A moment bootstrap for the extended Hubbard model on the square lattice with flux π at n = 1

Spin-½ electrons move on an infinite two-dimensional lattice with sites A and B in each cell. Each cell's bonds, with the far end's cell offset in brackets, are of two types:
  α: A–B, B–A(1,0), with t = 1
  β: A–A(0,1), with t = 1; B–B(0,1), with t = −1
Each site has four bonds.

  H = Σ_bonds [−t T_ij + V q_i q_j] + Σ_sites (U/2) q_i²,

with T_ij = Σ_σ (c†_iσ c_jσ + h.c.) and q_i = n_i − 1. Here V = 3 and U = 4. There is n = 1 electron per site, and e is the ground-state energy per site. Which families of operators raise the lower bound on e most?

Bounds on e are rounded outwards (lower ones down, upper ones up). Gaps and percentages come from the rounded bounds.

For any operators O_a, the matrix ⟨O_a† O_b⟩ is positive semidefinite. The expectation values (moments) of a ground state averaged over the symmetries of H, particle–hole included, obey this. So the least energy of all symmetric moments that do, and that have the given density, is a lower bound, which a sum of squares certifies. Symmetries may change signs of c, so within a type a hopping on a bond of opposite t counts with a minus sign. Sites are named by position, so B10 is site B of cell (1,0). The equation of motion
  [c↑(A11), H] = −[c↑(B01) + c↑(A10) + c↑(B11) + c↑(A12)] + 4(n↓(A11) − ½) c↑(A11) + 3 [q(B01) + q(A10) + q(B11) + q(A12)] c↑(A11)
suggests which O to try.

Positive density matrices on single bonds, kept throughout, give e ≥ −6.4722. At that optimum the amplitudes g = ⟨c†_i↑ c_j↑⟩ around a site have Σg² = 4 × 0.4472² ≈ 0.800, above Pauli's limit ⟨n↑⟩(1 − ⟨n↑⟩) = 0.500 × 0.500 ≈ 0.250. Operators are taken from windows: those of radius 0 to 2, counted in bonds, around the sites A00 B00 A01 B01 hold 4, 12 and 24 sites. Taking as O every c_i and c†_i in the largest window gives −5.6867. That optimum has Σg² = 4 × 0.242² ≈ 0.234. The site is empty, spin up, spin down or doubly occupied with probabilities 0.4687, 0.0313, 0.0313 and 0.4687, for which Cauchy–Schwarz allows 0.0313(√0.4687 + √0.4687)² ≈ 0.059, so no state has these moments. Adding b_iσ = (2n_i,−σ − 1)c_iσ gives −4.8069. With windows of radius 0, 1 and 2 this bound is −5.4642, −4.8285 and −4.8069.

Upper bounds come from trial states. Uncorrelated sites, filled at random so as to minimize just the on-site terms, have energy 0. A Hartree–Fock state in a doubled cell (densities that differ by up to 1.94 on equivalent sites) gives e ≤ −4.2343. Separate strips holding 7/8 of the bonds, in matrix-product states of bond dimension 50, give e ≤ −4.1867. A gap is the distance from a lower bound to −4.2343, relative to the energy 4.2343 gained over the uncorrelated sites.

Each round now tries every remaining family and keeps the best. One-site operators fill the window of radius 2, and the others that of radius 1, which has 16 bonds. Here a pair i, j is a bond; l is two bonds from i; S is the spin. Adjoints and all spin components are included. The 4-site ρ is the density matrix of the sites A00 B00 A01 B01. A ground state also has ⟨[H, O]⟩ = 0, which is tried for number-conserving O of low degree whose equation needs no new moments. Each entry is the rise of the rounded lower bound, in percent of the distance 0.5726 from −4.8069 to the upper bound, and 0 stands for anything under 0.05.
family | new moments at first | round 1 | round 2 | round 3 | round 4 | round 5
{n_i, n_i², S_i, c†_i c_j} | 178 | 57.8 | 2.9 | 3.4 | kept | kept
{c_i c_i, c_i c_j} | 67 | 0 | 0 | 0 | 0 | 0
q_i c_j | 86 | 85.9 | kept | kept | kept | kept
S_i c_j | 114 | 23.8 | 7.0 | kept | kept | kept
c†_i c_j c_j | 85 | 11.1 | 2.3 | 0.3 | 0.1 | 0.2
S_i S_j | 60 | 0 | 0 | 0 | 0 | 0
q_i q_j | 24 | 0 | 0 | 0 | 0 | 0.1
{c†_i b_j, b†_i b_j} | 318 | 0 | 0 | 0 | 1.6 | kept
q_i b_j | 86 | 61.6 | 6.5 | 2.6 | 0.1 | 0.1
c†_i c_l | 150 | 0 | 0 | 0 | 0.1 | 0
S_i c_l | 209 | 0.1 | 2.1 | 0.4 | 0 | 0
4-site ρ | 160 | 37.4 | 1.0 | 0 | 0 | 0.1
⟨[H, O]⟩ = 0 | 0 | no equations | 0 | 0 | 0.1 | 0
Once q_i c_j is in, the gain from S_i c_l grows from 0.1% to 2.1%. Once {n_i, n_i², S_i, c†_i c_j} is in, the gain from {c†_i b_j, b†_i b_j} grows from 0% to 1.6%. Most of what q_i b_j offered in round 1 is also supplied by q_i c_j. Most of what {n_i, n_i², S_i, c†_i c_j} offered in round 1 is also supplied by q_i c_j.

In the ladder each row adds to those above it. The last columns are some uncertified means at one optimum. Sums and limits use their unrounded values.
added | moments | largest matrix | seconds for this solve alone | lower bound | gap | q_i² | T_ij on α | q_i q_j on α | T_ij on β | q_i q_j on β | Σg² | its Cauchy–Schwarz limit
bonds only | 13 | 4 | <0.1 | −6.4722 | 53% | 0.724 | 1.789 | −0.724 | 1.789 | −0.724 | 0.800 | 0.200
c_i | 23 | 24 | <0.1 | −5.6867 | 34% | 0.937 | 0.968 | −0.937 | 0.968 | −0.937 | 0.234 | 0.059
b_i | 46 | 48 | <0.1 | −4.8069 | 14% | 0.862 | 0.680 | −0.862 | 0.680 | −0.862 | 0.116 | 0.119
q_i c_j | 132 | 80 | 0.1 | −4.3151 | 1.9% | 0.960 | 0.310 | −0.936 | 0.310 | −0.936 | 0.024 | 0.039
S_i c_j | 288 | 112 | 0.3 | −4.2752 | 0.97% | 0.965 | 0.273 | −0.943 | 0.273 | −0.943 | 0.019 | 0.034
{n_i, n_i², S_i, c†_i c_j} | 454 | 112 | 0.7 | −4.2560 | 0.51% | 0.968 | 0.255 | −0.947 | 0.255 | −0.947 | 0.016 | 0.031
{c†_i b_j, b†_i b_j} | 969 | 177 | 2 | −4.2467 | 0.29% | 0.969 | 0.251 | −0.947 | 0.251 | −0.947 | 0.016 | 0.030
c†_i c_j c_j | 1136 | 177 | 4 | −4.2457 | 0.27% | 0.970 | 0.250 | −0.948 | 0.250 | −0.948 | 0.016 | 0.029
A spin with four neighbours has Σ_j S_i·S_j ≥ −1.5. In the row 'b_i', a site holds a spin with probability 0.138, which allows −0.207, yet the sum is −0.242. The later rows respect this to 0.01.

From the bound −4.2457 after round 5, leaving out c_i costs 0.0507; {n_i, n_i², S_i, c†_i c_j} costs 0.0280; {c†_i b_j, b†_i b_j} costs 0.0099; q_i c_j costs 0.0082; b_i costs 0.0010; c†_i c_j c_j costs 0.0010; S_i c_j costs 0.0004.

The gap 0.0114 of the best bound splits among the terms of H by the difference of their uncertified means (each T as on the first bond of its type):
term | coefficient per site | mean in the bound | in the best trial state | part of the gap
q_i² | 2 | 0.9700 | 0.9727 | 0.0054
T_ij on α bonds | −1 | 0.2498 | 0.2333 | 0.0165
q_i q_j on α bonds | 3 | −0.9477 | −0.9522 | −0.0135
T_ij on β bonds | −1 | 0.2498 | 0.2333 | 0.0165
q_i q_j on β bonds | 3 | −0.9477 | −0.9522 | −0.0135

Result: −4.2457 ≤ e ≤ −4.2343, a gap of 0.27%.